A particle in an undecomino

· · A B ·
C D E F ·
G H I J K

A to K are unit squares. Bound the lowest eigenvalue λ of the continuum −∇² in the lettered region, with ψ = 0 on its walls. How much does λ rise when one square is removed?

Bounds, including those on each rise, are rounded outwards (lower ones down, upper ones up). Gaps and rises come from the printed bounds.

Enlarging the region lowers λ, so the enclosing 5×3 box gives λ ≥ π²(1/25 + 1/9) ≥ 1.491. Rounding it into a disc of the same area 11 also lowers it (Faber–Krahn), so λ ≥ 2.4048²π/11 ≥ 1.651. Along a wall-to-wall chord of length ℓ, the kinetic energy is at least π²/ℓ² per unit probability. Summed over the axis-parallel chords through a point, 1/ℓ² is 1/25 + 1/9 = 34/225 in I and J; 1/16 + 1/9 = 25/144 in E and F; 1/25 + 1/4 = 29/100 in G and H; 1/16 + 1/4 = 5/16 in C and D; 1/9 + 1/4 = 13/36 in A and B; 1/25 + 1 = 26/25 in K. So λ ≥ 34π²/225 ≥ 1.491.

The inscribed 4×2 rectangle CDEFGHIJ gives λ ≤ 5π²/16 ≤ 3.085. A better trial state mixes the normalized ground states of two rectangles, each extended by zero: u₁ on CDEFGHIJ (4×2, level 3.085) and u₂ on ABEFIJ (2×3, level 3.565). Where they overlap, (∫uᵢuⱼ, ∫∇uᵢ·∇uⱼ) is (0.486, 0.834) for u₁u₂. These are rounded to the safe side, and ψ = 5u₁ + 3u₂ has ∫ψ² ≥ 48.58 and ∫|∇ψ|² ≤ 134.23, so λ ≤ 2.764.

Hersch's method gives each shared edge its own number p, and adds p∫ψ² over that edge to the energy on one side and −p∫ψ² on the other, which changes nothing in total. Each square then separates into intervals with these Robin coefficients at their ends (∞ at walls), and λ is at least the lowest square's level. The table gives each interval's two coefficients and its ground state, with rounded constants and coordinates measured within the square, and adds up the exact levels, each rounded down.

square | x ends: ground state | y ends: ground state | level ≥
A | (∞, 0.46): sin(1.82x) | (−1.29, ∞): sinh(0.960(1−y)) | 3.307 − 0.923 = 2.384
B | (−0.46, ∞): sin(1.21(1−x)) | (−0.67, ∞): sin(0.963(1−y)) | 1.455 + 0.927 = 2.382
C | (∞, −1): x | (−0.04, ∞): sin(1.54(1−y)) | 2.386
D | (1, −0.77): sinh(0.709x + 0.89) | (0.22, ∞): sin(1.70(1−y)) | −0.503 + 2.888 = 2.385
E | (0.77, 0.42): cos(1.03x − 0.64) | (0.37, 1.29): cos(1.15y − 0.31) | 1.059 + 1.327 = 2.386
F | (−0.42, ∞): sin(1.25(1−x)) | (0.27, 0.67): cos(0.917y − 0.29) | 1.551 + 0.841 = 2.392
G | (∞, −1.05): sinh(0.389x) | (∞, 0.04): sin(1.60y) | −0.152 + 2.546 = 2.394
H | (1.05, −0.28): sin(0.614x + 0.53) | (∞, −0.22): sin(1.42y) | 0.376 + 2.007 = 2.383
I | (0.28, 0.5): cos(0.850x − 0.32) | (∞, −0.37): sin(1.29y) | 0.722 + 1.668 = 2.390
J | (−0.5, 2.75): sin(0.702(1−x) + 0.25) | (∞, −0.27): sin(1.38y) | 0.492 + 1.896 = 2.388
K | (−2.75, ∞): sinh(2.73(1−x)) | (∞, ∞): sin(πy) | −7.435 + 9.869 = 2.434

Hence λ ≥ 2.382, set by B. Subdividing tightens this. Each row below uses the optimal p on its grid for the lower bound, and Rayleigh–Ritz with piecewise biquadratic functions for the upper one. Graded parts grow as 1:3:5:… from both ends.

parts per side | numbers p | functions | lower | upper | gap/upper | time
1 | 14 | 29 | 2.388 | 2.541 | 6.0% | 20 ms
2 equal | 72 | 145 | 2.443 | 2.520 | 3.1% | 30 ms
4 equal | 320 | 641 | 2.478 | 2.513 | 1.4% | 50 ms
8 equal | 1344 | 2689 | 2.495 | 2.511 | 0.64% | 0.2 s
8 graded | 1344 | 2689 | 2.5012 | 2.5094 | 0.33% | 0.1 s
16 graded | 5504 | 11009 | 2.5068 | 2.5092 | 0.096% | 0.8 s

The certificate's 2.382 closes 85% of the gap between Faber–Krahn's 1.651 and the upper bound 2.5092.

Removing a square can only raise λ. The same method encloses the new level, here for seven of the squares, favouring the well-occupied ones, beside the (uncertified) probability that each held before. Rises are measured from [2.5068, 2.5092].

removed | probability | lower | upper | rise
B | 3.2% | 2.860 | 2.866 | 13% to 15%
D | 11% | 3.399 | 3.403 | 35% to 36%
E | 32% | 4.694 | 4.699 | 87% to 88%
F | 13% | 3.405 | 3.409 | 35% to 36%
G | 1.5% | 2.652 | 2.658 | 5.6% to 6.1%
I | 17% | 4.345 | 4.359 | 73% to 74%
J, which cuts off K | 6.2% | 3.176 | 3.185 | 26% to 28%